The 3sσ level of FH⁹⁺ at R = 1 bohr

An electron in ℝ³ has H = −½Δ − 9/r_A − 1/r_B in atomic units, with A and B fixed 1 apart. In ξ = r_A+r_B and η = r_B−r_A, 3sσ has axial angular momentum m = 0, 2 nodes in ξ and no node in η. We enclose the 3sσ eigenvalue E.

Bounds are rounded outwards (lower ones down, upper ones up). Gaps and percentages come from the printed numbers, unless stated otherwise.

At R = 0 the level is the 3s state of charge 10, at −50/9. At large R, 3sσ becomes A's n = 3 parabolic state with n₁ = 2, n₂ = 0, at −9/2.

With E = −2p², 2r_Ar_B(H−E) splits into
X = −∂(ξ²−1)∂ + p²(ξ²−1) − 10ξ on ξ > 1 and Y = −∂(1−η²)∂ + p²(1−η²) − 8η on |η| < 1.
Let α be X's third eigenvalue, and β Y's lowest. Both grow with p, and they cancel at the p of 3sσ. So any p and λ with α ≥ λ ≥ −β prove E ≥ −2p², and the reverse inequalities prove the reverse.

For a lower bound take p = 1.6 and λ = 3.9, and put ν = 10/2p = 25/8 and x = 3.2(ξ−1). Expand in Laguerre functions, f = e^(−x/2) Σ cₖLₖ(x). X is the diagonal 6.4(k+1/2) − ν(ν−1) − 10, plus D†D with D = x d/dx + x/2 − 17/8. D†D is a sum of squares that link neighbouring k. Dropping the squares that reach k ≥ 4 can only lower X − 3.9. It leaves a diagonal tail ≥ 8.25 and this form, exact in the proof and rounded here:
−17.34c₀² − 10.94c₁² − 4.541c₂² + 1.859c₃² + (2.125c₀ + c₁)² + (1.125c₁ + 2c₂)² + (0.125c₂ + 3c₃)².
Gaussian elimination, here and below on the exact form, gives the pivots −12.8 (c₀), −8.32 (c₁), 0.0833 (c₂), 9.17 (c₃). Each negative one counts an eigenvalue under λ, and with 2 negative pivots, α ≥ 3.9.

On series Σ (2l+1)uₗPₗ(η) of Legendre polynomials, Y + 3.9 has the form Σ [(2l+1)(l²+l−4.1)uₗ² + 8(l+1)(uₗ−uₗ₊₁)² + 2.56(l+1)(l+2)(uₗ−uₗ₊₂)²/(2l+3)]. Dropping the squares that reach l ≥ 4 leaves a tail ≥ 15.9 and this symmetric 4×4 band matrix:
l | diagonal | to l+1 | to l+2 | pivot
0 | 5.607 | −8 | −1.707 | 5.61
1 | 20.77 | −16 | −3.072 | 9.36
2 | 51.21 | −24 | – | 14.4
3 | 82.37 | – | – | 18.5
With no negative pivot, β ≥ −3.9 and E ≥ −2(1.6)² ≥ −5.12.

For an upper bound keep every square, but set the coefficients with k ≥ 4 or l ≥ 4 to zero, which can only raise α and β. At p = 1.575, λ = 3.55 and ν = 200/63, X − 3.55 gives
−17.30c₀² − 11.00c₁² − 4.704c₂² + 1.596c₃² + (2.175c₀ + c₁)² + (1.175c₁ + 2c₂)² + (0.1746c₂ + 3c₃)² + (−0.8254c₃)²,
with pivots −12.6 (c₀), −8.25 (c₁), −0.00389 (c₂), 81.8 (c₃), so α < 3.55. Y + 3.55 gives Σ [(2l+1)(l²+l−4.45)uₗ² + 8(l+1)(uₗ−uₗ₊₁)² + 2.480625(l+1)(l+2)(uₗ−uₗ₊₂)²/(2l+3)], which is about −7.2 at (u₀, u₁, u₂, u₃) = (11, 7, 3, 1). So β < −3.55 and E < −4.96.

Keeping N Laguerre and L Legendre terms, and tuning p, gives these bounds on E. The spreads are the distances between the two bounds on α, and on β, at the true p.
N | L | α spread | β spread | lower | upper | gap/(−E) | time
0 | 0 | – | – | −9.00 | none | – | 4 ms
4 | 2 | 0.001 | 4 | −6.16 | −4.59 | 31% | 8 ms
4 | 4 | 0.001 | 0.2 | −5.062 | −4.987 | 1.5% | 7 ms
4 | 6 | 0.001 | 0.0008 | −4.99505 | −4.99433 | 0.014% | 6 ms
5 | 8 | 0.0001 | 6×10⁻⁷ | −4.994632 | −4.994595 | 0.00074% | 8 ms
6 | 8 | 1×10⁻⁵ | 6×10⁻⁷ | −4.9946173 | −4.9946130 | 8.6×10⁻⁵% | 6 ms
8 | 8 | 2×10⁻⁷ | 6×10⁻⁷ | −4.99461538 | −4.99461508 | 6.0×10⁻⁶% | 10 ms
The first row, with no squares, solves 10p + 5/p − 25/p² = 18. With long cuts but one whole group of squares omitted, the bound is −6.61 without D†D (32% too low), −5.98 without 8(1−η) (20% too low) and −5.33 without p²(1−η²) (6.7% too low).

Uncertified, the eigenfunctions of X and Y for 3sσ have ⟨ξ⟩ = 2.275, ⟨ξ²⟩ = 6.621, ⟨η⟩ = 0.786 and ⟨η²⟩ = 0.660. So ⟨1/r_A⟩ = 2(2.275 + 0.786)/(6.621 − 0.660) = 1.03, ⟨1/r_B⟩ = 2(2.275 − 0.786)/(6.621 − 0.660) = 0.500. Their unrounded values give ⟨−½Δ⟩ = 4.75 and, by the virial theorem, dE/dR = 0.25.

Changing B's charge at R = 1, cuts that reach a gap of 0.01% before rounding give:
Z_B | p | N | L | E
0 | 1.5 | 3 | 6 | [−4.5003, −4.4999]
0.25 | 1.5 | 4 | 6 | [−4.6230, −4.6226]
0.5 | 1.5 | 4 | 6 | [−4.7464, −4.7459]
0.75 | 1.6 | 4 | 7 | [−4.8702, −4.8698]
1 | 1.6 | 5 | 6 | [−4.9949, −4.9945]
1.25 | 1.6 | 5 | 6 | [−5.1202, −5.1198]
1.5 | 1.6 | 5 | 6 | [−5.2461, −5.2456]